Driven two-mode Jaynes–Cummings model: lowest level of a sector

A doublet (σz = ±1, σ₊ = σ₋† = |↑⟩⟨↓|) couples to untruncated oscillators a and b. In units of a's quantum,
H = a†a + b†b + σz + 0.3(abσ₊ + a†b†σ₋) + (σ₊ + σ₋).
Enclose the lowest energy E among the states that H connects to |0,0,↓⟩ (no quanta in a, none in b).

Bounds are rounded outwards (lower ones down, upper ones up). Gaps, misses and percentage errors come from the printed numbers.

abσ₊ annihilates |0,0,↓⟩, and σ₊ and a†b†σ₋ alternately generate |0,0,↓⟩, |0,0,↑⟩, |1,1,↓⟩, |1,1,↑⟩, |2,2,↓⟩, …. In this chain d(n) = ⟨n|H|n⟩ and β(n) = ⟨n−1|H|n⟩², counting sites from 0.
|j,j,↓⟩: d(2j) = j + j − 1 = 2j − 1, β(2j) = 0.09j².
|j,j,↑⟩: d(2j+1) = j + j + 1 = 2j + 1, β(2j+1) = 1.
Thus d = −1, 1, 1, 3, 3, 5, 5, 7, … and β = 0, 1, 0.09, 1, 0.36, 1, 0.81, 1, ….

For any weight q > 0, a link can lower the energy by at most qψ(n)² + (β/q)ψ(n−1)², by a completed square. So H ≥ diag R, with R(n) = d(n) − q(n) − β(n+1)/q(n+1) and q(0) = 0. The weights q(2j) = 2j and q(2j+1) = 2 give
R(2j) = 2j − 1 − 2j − 0.5 = −1.5,
R(2j+1) = 2j + 1 − 2 − 0.045(j+1) = 1.955j − 1.045.
So R = −1.5, −1.045, −1.5, 0.91, −1.5, … and E ≥ R(0) = −1.5.

Now keep sites 0 to 3 exact. For the tail, q(2j) = 1.6j and q(2j+1) = 4 give
R(2j) = 2j − 1 − 1.6j − 0.25 = 0.4j − 1.25,
R(2j+1) = 2j + 1 − 4 − 0.05625(j+1) = 1.94375j − 3.05625.
Beyond site 3, R(n) ≥ R(4) = −0.45 ≥ x = −1.422, so there the pivots of H − x, eliminated inwards by p(n) = d(n) − x − β(n+1)/p(n+1), are at least q(n). From q(4) = 3.2, rounding down:
p(3): 4.422 − 0.36/3.2 → 4.309
p(2): 2.422 − 1/4.309 → 2.189
p(1): 2.422 − 0.09/2.189 → 2.38
p(0): 0.422 − 1/2.38 → 0.001
All are positive, so E ≥ −1.422. The state ψ = (50, −21, 3, −1) has Σψ² = 2951 and Σdψ² = −2500 + 441 + 9 + 3 = −2047, and the links subtract 2(1050√1 + 63√0.09 + 3√1) ≥ 2143.8, so ⟨H⟩ ≤ (−2047 − 2143.8)/2951 ≤ −1.42.

The coupling lowers the level by S = d(0) − E ≈ 0.420. Each row is a separate certificate, whose pivots keep more digits than the worked ones.
last site kept | lower (pivots) | upper (chain cut there) | gap/S | time
1 | −1.4226 | −1.4142 | 0.020 | 2 ms
2 | −1.42037 | −1.41972 | 0.0015 | 3 ms
3 | −1.420313 | −1.420295 | 4.3e-5 | 3 ms
4 | −1.42030853 | −1.42030779 | 1.8e-6 | 3 ms
5 | −1.420308256 | −1.420308242 | 3.3e-8 | 2 ms

The bound −1.5 misses by 19% of S, of which 86% is ⟨R⟩ − R(0) and 14% the dropped squares. Uncertified, ⟨a†a⟩ ≈ 0.00297, ⟨b†b⟩ ≈ 0.00297 and ⟨σz⟩ ≈ −0.700.

Second-order perturbation theory about site 0 gives −1 − 1/2 ≈ −1.5000, which is too low by 19% of S. Fourth order adds (1/2²)(1/2 − 0.09/2) ≈ 0.1138, and the sum, −1.3862, is too high by 8.1% of S.

With the couplings scaled by λ, new round weights, and the miss and S taken from each row's upper bound:
λ | bound from the least R | E | its miss/S
0.25 | −1.031250 | [−1.030819, −1.030818] | 1.4%
0.5 | −1.12500 | [−1.11862, −1.11861] | 5.4%
1.5 | −1.9000 | [−1.8225, −1.8224] | 9.4%
2 | −2.380 | [−2.278, −2.277] | 8.1%
3 | −3.405 | [−3.270, −3.269] | 6.0%